Gap of a frustration-free condensate with 4 modes

N bosons with annihilators a, b, c, d have the Hamiltonian H/N, where H = B₁†B₁ + B₂†B₂ + B₃†B₃ + 2B₄†B₄ and
B₁ = ac − b²
B₂ = ad − b²
B₃ = c² − cd
B₄ = cd − d²
Bound the least nonzero level Δ as N → ∞.

All bounds are rounded outwards (lower ones down, upper ones up). The percentage width comes from the printed bounds.

H is a sum of positive terms hᵢⱼ, one for each pair of particles. On monomials in the creation operators it acts by differentiation, and is an integer matrix. It conserves n(b) + 2n(c) + 2n(d). Two particles: H = [[1,0,−2], [0,1,−2], [−1,−1,4]] on ac,ad,b²; H = [[2,−1,0], [−2,3,−4], [0,−2,4]] on c²,cd,d²; and H = 0 on any other pair. So a pair term has norm at most 6.562.

Upper bounds. A condensate φ on which every B vanishes has zero energy. Move one boson to an eigenvector of the weighted sum of ∇B∇Bᵀ/|φ|². That state is an eigenstate of H/N up to an error of order 1/√N, so each nonzero eigenvalue x is at least Δ. A search for condensates with low x gave these examples. By amplitudes a:b:c:d,
1:0:0:0 has [[0,0,0,0], [0,0,0,0], [0,0,1,0], [0,0,0,1]], x²(x − 1)² = 0, so Δ ≤ 1.
0:0:1:1 has [[2,0,0,0], [0,0,0,0], [0,0,3,−3], [0,0,−3,3]]/2, x²(x − 1)(x − 3) = 0, so Δ ≤ 1.
9:3:1:1 has [[2,−12,9,9], [−12,72,−54,−54], [9,−54,84,−3], [9,−54,−3,84]]/92, x²(92x − 87)(92x − 155) = 0, so Δ ≤ 87/92.
1:1:1:1 has [[2,−4,1,1], [−4,8,−2,−2], [1,−2,4,−3], [1,−2,−3,4]]/4, x²(4x − 7)(4x − 11) = 0, so Δ ≤ 7/4.
1:2:4:4 has [[32,−32,4,4], [−32,32,−4,−4], [4,−4,49,−48], [4,−4,−48,49]]/37, x²(37x − 65)(37x − 97) = 0, so Δ ≤ 65/37.

Lower bounds. H² sums products of pair terms that coincide (≥ 0), share one particle (T) or are disjoint (R ≥ 0). If T + tR ≥ κH for n particles and some fixed t, averaging over the n-subsets of N particles gives T + tR(n − 3)/(N − 3) ≥ κH(N − 2)/(n − 2). For large N the left side is at most H², so Δ ≥ κ/(n − 2). For n = 3, κ is the least generalized eigenvalue away from the zero mode. On the classes of connected states on which H acts:
a²c,a²d,ab²: H = [[2,0,−2], [0,2,−2], [−2,−2,4]], T = [[2,0,−2], [0,2,−2], [−2,−2,4]], (κ − 1)² = 0, κ = 1
abc,abd,b³: H = [[1,0,−6], [0,1,−6], [−1,−1,12]], T = [[4,4,−48], [4,4,−48], [−8,−8,96]], κ(κ − 8) = 0, κ = 0
ac²,acd,ad²,b²c,b²d: H = [[4,−1,0,−2,0], [−2,5,−4,−2,−2], [0,−2,6,0,−2], [−2,−1,0,4,0], [0,−1,−2,0,4]], T = [[10,−4,0,−4,2], [−8,14,−16,−4,0], [0,−8,18,4,−6], [−4,−2,4,2,2], [2,0,−6,2,2]], (κ − 1)(15κ³ − 70κ² + 9κ + 190) = 0, κ = −1.397
bc²,bcd,bd²: H = [[2,−1,0], [−2,3,−4], [0,−2,4]], T = [[0,0,0], [0,0,0], [0,0,0]], κ² = 0, κ = 0
c³,c²d,cd²,d³: H = [[6,−2,0,0], [−6,8,−6,0], [0,−6,10,−12], [0,0,−4,12]], T = [[30,−18,8,0], [−54,68,−70,60], [24,−70,122,−180], [0,20,−60,120]], 3κ³ − 66κ² + 399κ − 640 = 0, κ = 2.566
That proves nothing.
For n = 4, t = 1, κ is the least generalized eigenvalue away from the zero mode. On the worst classes of connected states on which H acts:
a³c,a³d,a²b²: H = [[3,0,−2], [0,3,−2], [−3,−3,4]], T + R = [[6,0,−4], [0,6,−4], [−6,−6,8]], (κ − 2)² = 0, κ = 2
a²bc,a²bd,ab³: H = [[2,0,−6], [0,2,−6], [−2,−2,12]], T + R = [[10,8,−54], [8,10,−54], [−18,−18,108]], (κ − 1)(κ − 9) = 0, κ = 1
a²c²,a²cd,a²d²,ab²c,ab²d,b⁴: H = [[6,−1,0,−2,0,0], [−2,7,−4,−2,−2,0], [0,−2,8,0,−2,0], [−4,−2,0,5,0,−12], [0,−2,−4,0,5,−12], [0,0,0,−1,−1,24]], T + R = [[28,−8,0,−10,2,24], [−16,36,−32,−10,−6,48], [0,−16,44,4,−12,24], [−20,−10,8,26,14,−288], [4,−6,−24,14,26,−288], [4,4,4,−24,−24,480]], (κ² − 23κ + 56)(65κ³ − 747κ² + 2216κ − 520) = 0, κ = 0.2563
abc²,abcd,abd²,b³c,b³d: H = [[4,−1,0,−6,0], [−2,5,−4,−6,−6], [0,−2,6,0,−6], [−2,−1,0,12,0], [0,−1,−2,0,12]], T + R = [[18,0,0,−60,6], [0,22,−8,−60,−48], [0,−4,26,12,−66], [−20,−10,4,102,6], [2,−8,−22,6,102]], (κ − 9)(15κ³ − 190κ² + 569κ − 362) = 0, κ = 0.8733
ac³,ac²d,acd²,ad³,b²c²,b²cd,b²d²: H = [[9,−2,0,0,−2,0,0], [−6,11,−6,0,−2,−2,0], [0,−6,13,−12,0,−2,−2], [0,0,−4,15,0,0,−2], [−3,−1,0,0,6,−1,0], [0,−2,−2,0,−2,7,−4], [0,0,−1,−3,0,−2,8]], T + R = [[72,−30,8,0,−16,6,0], [−90,122,−106,60,−8,−12,20], [24,−106,188,−252,16,−14,0], [0,20,−84,198,0,12,−28], [−24,−4,8,0,20,−6,0], [18,−12,−14,36,−12,28,−28], [0,10,0,−42,0,−14,36]], κ = 1.492
bc³,bc²d,bcd²,bd³: H = [[6,−2,0,0], [−6,8,−6,0], [0,−6,10,−12], [0,0,−4,12]], T + R = [[30,−18,8,0], [−54,68,−70,60], [24,−70,122,−180], [0,20,−60,120]], 3κ³ − 66κ² + 399κ − 640 = 0, κ = 2.566
So Δ ≥ 0.128.

Lower bounds on Δ as n grows. Knabe's version uses only the n-particle gap ε and the pair term's norm, and the other columns are κ/(n − 2):
n | largest matrix | gap ε of H ≥ | Knabe (ε − 6.562)/(n − 2) | t = 0 | t = 1 | t = 100 | seconds
3 | 5 | 1 | none | fails (≈ −1.4) | fails (≈ −1.4) | fails (≈ −1.4) | 0.02
4 | 7 | 2 | none | fails (≈ −0.29) | 0.128 | 0.436 | 0.06
5 | 9 | 3 | none | 0.141 | 0.522 | 2/3 | 0.07
7 | 15 | 5 | none | 0.505 | 0.752 | 4/5 | 0.1
10 | 26 | 8 | 0.179 | 0.706 | 0.842 | 7/8 | 0.2
15 | 51 | 12.77 | 0.477 | 0.807 | 0.886 | 12/13 | 0.5
25 | 126 | 22.22 | 0.680 | 0.866 | 0.913 | 0.933 | 1

So 0.933 ≤ Δ ≤ 87/92, a width of 1.3% of the upper bound. A worst state (uncertified) at n = 25, t = 100 has mean composition 83:11:3:3%, against 88:10:1:1% for the best condensate above.